Bounds on the lowest ²B₃u and ⁴B₂g levels of Li₂³⁺ beside two charges −1/2 (square, R = 0.8 bohr)

Three electrons move in the continuum around fixed point charges: Li(1), X(1), Li(2) and X(2) go round a square of side R, where R = 0.8. In atomic units Ĥ = h₁ + h₂ + h₃ + 1/r₁₂ + 1/r₁₃ + 1/r₂₃, with h = −∇²/2 − 3/r_Li(1) + (1/2)/r_X(1) − 3/r_Li(2) + (1/2)/r_X(2). Energies omit the Coulomb energy among the centres, −4·(3/2)/0.8 + (1/4)/1.1314 + 9/1.1314 ≈ 0.676. The point group is D2h, with Li(1) at (0.57, 0, 0), X(1) at (0, 0.57, 0), Li(2) at (−0.57, 0, 0) and X(2) at (0, −0.57, 0). In each of the sectors ²B₃u (transforming like x) and ⁴B₂g (transforming like xz), the levels are E₀ ≤ E₁ ≤ …, with each multiplet counted once. Enclose E₀.

Bounds are rounded outwards (lower ones and ρ down, upper ones up). Percentage gaps come from the printed numbers.

The simplest bound drops the negative charges, which only repel the electrons, and unites the other centres. With the hydrogen-like g_A = −∇²/2 − 6/r_A, h ≥ (1/2)g_Li(1) + (1/2)g_Li(2), so dropping the electrons' own repulsion and filling each g's shells gives at least −40.5 for doublets (1s² 2s) and −27 for quartets (1s 2s 2p). The states of h below −0.6 are counted by the eigenvalues above 1 of its Birman–Schwinger kernel. Expanding that in 2024 Sturmians, with a bound on the rest, shows that eigenvalue number 31 is at most 0.973, so there are only 30: 8×ag + 5×b₃u + 5×b₁u + 5×b₂u + 2×b₂g + 2×b₁g + 2×b₃g + au. Gaussian orbitals |i⟩ approximate those, and 2×ag + b₃u + b₂g + b₁g + b₁u + b₂u more allow for correlation. Bounds on their residuals prove h ≥ Σ eᵢ|i⟩⟨i| − 0.6(1 − P), where P projects on all 37. These are the main ones used below, with their radius about the centre of |charge|, their mean inverse distance from each kind of centre (which shows where they sit) and their e:

orbital | √⟨r²⟩ | ⟨1/r_Li(1)⟩ | ⟨1/r_X(1)⟩ | e
1ag | 0.731 | 1.96 | 1.31 | −6.404
1b₃u | 0.849 | 2.03 | 1.13 | −5.184
1b₁u | 1.40 | 0.85 | 0.83 | −2.480
1b₂u | 1.49 | 0.81 | 0.93 | −2.320
2ag | 1.9 | 0.70 | 0.63 | −2.091
2b₃u | 2.3 | 0.65 | 0.53 | −1.705
1b₂g | 2.1 | 0.61 | 0.56 | −1.476
2b₁u | 3.1 | 0.43 | 0.42 | −1.192
3b₃u | 4.4 | 0.34 | 0.30 | −0.890
3b₁u | 3.7 | 0.33 | 0.32 | −0.805
4b₁u | 4.0 | 0.29 | 0.30 | −0.754

Without repulsion a configuration has its bare energy, the sum of its e. Bazley's projection restores part of the repulsion: by Cauchy–Schwarz, 1/r₁₂ is at least the operator that is (Q r₁₂ Q)⁻¹ on a set Q of orbital pairs and 0 elsewhere. One use of it is to split Ĥ into pairs, as half the sum of hᵢ + hⱼ + 2/rᵢⱼ. Each term is then above −9.962 (³B₃u) as a triplet and −10.512 (¹Ag) as a singlet. That gives (3/4)(−9.962 − 10.512) ≥ −15.356 for doublets, which have on average 3/2 pairs of each kind, and (3/2)(−9.962) ≥ −14.943 for quartets, whose three pairs are all triplets. With the three projected repulsions kept together, a state with an electron outside P is only known to lie above the other two electrons' bound plus that electron's −0.6. That is a ceiling on the bounds, at −11.573 − 0.6 = −12.173 for doublets and −10.763 − 0.6 = −11.363 for quartets. With all pairs in Q, the sectors with the lowest bounds are:

sector | lowest configuration | bare | configurations | E₀ ≥
²B₃u | (1ag)² 1b₃u | −6.404 − 6.404 − 5.184 = −17.992 | 2234 | −14.677
²Ag | 1ag (1b₃u)² | −6.404 − 5.184 − 5.184 = −16.772 | 2348 | −13.561
²B₁u | (1ag)² 1b₁u | −6.404 − 6.404 − 2.480 = −15.288 | 2164 | −12.655
²B₂u | (1ag)² 1b₂u | −6.404 − 6.404 − 2.320 = −15.128 | 2164 | −12.569
²B₂g | (1ag)² 1b₂g | −6.404 − 6.404 − 1.476 = −14.284 | 2054 | ceiling
⁴B₂g | 1ag 1b₃u 1b₁u | −6.404 − 5.184 − 2.480 = −14.068 | 973 | −11.868
⁴B₁g | 1ag 1b₃u 1b₂u | −6.404 − 5.184 − 2.320 = −13.908 | 973 | −11.777
⁴B₃u | 1ag 1b₃u 2ag | −6.404 − 5.184 − 2.091 = −13.679 | 1009 | −11.776
⁴Ag | 1ag 1b₃u 2b₃u | −6.404 − 5.184 − 1.705 = −13.293 | 994 | −11.532
⁴B₁u | 1ag 1b₃u 1b₂g | −6.404 − 5.184 − 1.476 = −13.064 | 974 | ceiling

The next bare energies in ²B₃u are (1ag)² 2b₃u at −14.513, (1ag)² 3b₃u at −13.698 and 1ag 1b₃u 2ag at −13.679. The next bare energies in ⁴B₂g are 1ag 1b₃u 2b₁u at −12.780, 1ag 1b₃u 3b₁u at −12.393 and 1ag 1b₃u 4b₁u at −12.342. With Q limited to pairs of the lowest orbitals (62 s in all), the ceiling and the first two levels' bounds are:

orbitals | ²B₃u ceiling | E₀ ≥ | E₁ ≥ | ⁴B₂g ceiling | E₀ ≥ | E₁ ≥
2 | −12.279 | −14.963 | −13.385 | −11.426 | −13.307 | −12.019
3 | −12.276 | −14.960 | −13.382 | −11.426 | −12.019 | −11.997
4 | −12.274 | −14.958 | −13.380 | −11.426 | −12.019 | −11.997
6 | −12.250 | −14.906 | −12.541 | −11.413 | −12.006 | −11.978
9 | −12.249 | −14.890 | −12.540 | −11.406 | −11.999 | −11.952
13 | −12.247 | −14.887 | −12.538 | −11.406 | −11.951 | −11.612
30 | −12.238 | −14.863 | −12.416 | −11.400 | −11.937 | ceiling
33 | −12.222 | −14.769 | −12.385 | −11.368 | −11.890 | ceiling
37 | −12.173 | −14.677 | −12.334 | −11.363 | −11.868 | ceiling

For a normalized ψ of K symmetrized correlated Gaussians, λ = ⟨Ĥ⟩ is an upper bound and r = (Ĥ − λ)ψ is the residual. If λ < ρ ≤ E₁, then (Ĥ − E₀)(Ĥ − ρ) ≥ 0, which gives Temple's E₀ ≥ λ − ‖r‖²/(ρ − λ). Even with half its kinetic energy, h is certified to stay above −11.4. So with T the electrons' kinetic energy and any s > 0, Ĥ + c ≥ (T + s)/2 for c = 34.2 + s/2. Dividing the product by Ĥ + c discounts the residual's short wavelengths, and gives the weighted bound E₀ ≥ λ − μ(ρ + c)/(ρ − λ) for a certified μ ≥ 2⟨r|(T + s)⁻¹|r⟩. Both norms are rounded up far enough to cover the rounding of λ.

²B₃u has ρ = −12.334, s = 10 and c = 39.2:

K | λ | ‖r‖² | μ | Temple's bound | weighted bound | seconds
2 | −13.874 | 56.5 | 0.815 | −50.6 | −28.093 | 0.3
4 | −14.256 | 48.8 | 0.387 | −39.7 | −19.666 | 0.8
8 | −14.396 | 33.6 | 0.172 | −30.7 | −16.638 | 1.9
16 | −14.465 | 21.9 | 0.0535 | −24.8 | −15.140 | 5.0
32 | −14.486 | 13.5 | 0.0192 | −20.76 | −14.726 | 15
64 | −14.4936 | 6.38 | 0.00494 | −17.45 | −14.5551 | 57
128 | −14.4953 | 3.29 | 0.00103 | −16.02 | −14.5082 | 230

In the last row ρ − λ = 2.1613, so the weighted bound subtracts 0.00103·26.866/2.1613 ≤ 0.0129.

⁴B₂g has ρ = −11.363, s = 10 and c = 39.2:

K | λ | ‖r‖² | μ | Temple's bound | weighted bound | seconds
1 | −10.848 | 53.8 | 1.37 | no bound | no bound | 0.3
2 | −11.521 | 45.9 | 0.441 | −302.1 | −89.218 | 0.6
4 | −11.690 | 29.9 | 0.181 | −103.2 | −27.099 | 1.4
8 | −11.780 | 20.4 | 0.0743 | −60.8 | −16.740 | 3.7
16 | −11.814 | 11.7 | 0.0255 | −37.8 | −13.388 | 11
32 | −11.825 | 7.64 | 0.00733 | −28.4 | −12.267 | 37
64 | −11.828 | 3.98 | 0.00191 | −20.39 | −11.943 | 140

In the last row ρ − λ = 0.465, so the weighted bound subtracts 0.00191·27.837/0.465 ≤ 0.115.

Here are the lower bounds together. In brackets is each one's gap to the best upper bound, relative to the ionization energy (the ion's ground energy, from a separate trial function, less this level's upper bound: −11.510 + 14.495 = 2.985 for ²B₃u) and the mean electron repulsion (2.047 for ⁴B₂g).

method | ²B₃u | ⁴B₂g
united positive centres | −40.5 (871%) | −27 (741%)
bare | −17.992 (117%) | −14.068 (109%)
pairs | −15.356 (29%) | −14.943 (152%)
Bazley, 37 orbitals | −14.677 (6.1%) | −11.868 (2.0%)
Temple | −16.02 (51%) | −20.39 (418%)
weighted | −14.5082 (0.43%) | −11.943 (5.6%)
E₀ ∈ | [−14.5082, −14.4953] | [−11.868, −11.828]

⁴B₂g − ²B₃u is in [2.6273, 2.6802], and the first row whose bound on ⁴B₂g proves that order is "bare". The lowest doublet is ²B₃u, as the same methods give ²Ag ≥ −13.561, ²B₁u ≥ −12.655, ²B₂u ≥ −12.569 and at least −12.173 in every other sector. The lowest quartet is ⁴B₂g, as the same methods give ⁴B₁g ≥ −11.777, ⁴B₃u ≥ −11.776, ⁴Ag ≥ −11.532 and at least −11.363 in every other sector. The last trial functions have these means, which are not bounds (Σ runs over the electrons or their pairs, and equivalent centres are averaged):

state | kinetic energy | r₁₂ | Σ1/rᵢⱼ | Σ1/r_Li(1) | Σ1/r_X(1)
²B₃u | 11.963 | 1.19 | 3.274 | 5.555 | 3.598
⁴B₂g | 10.484 | 1.75 | 2.047 | 4.566 | 3.037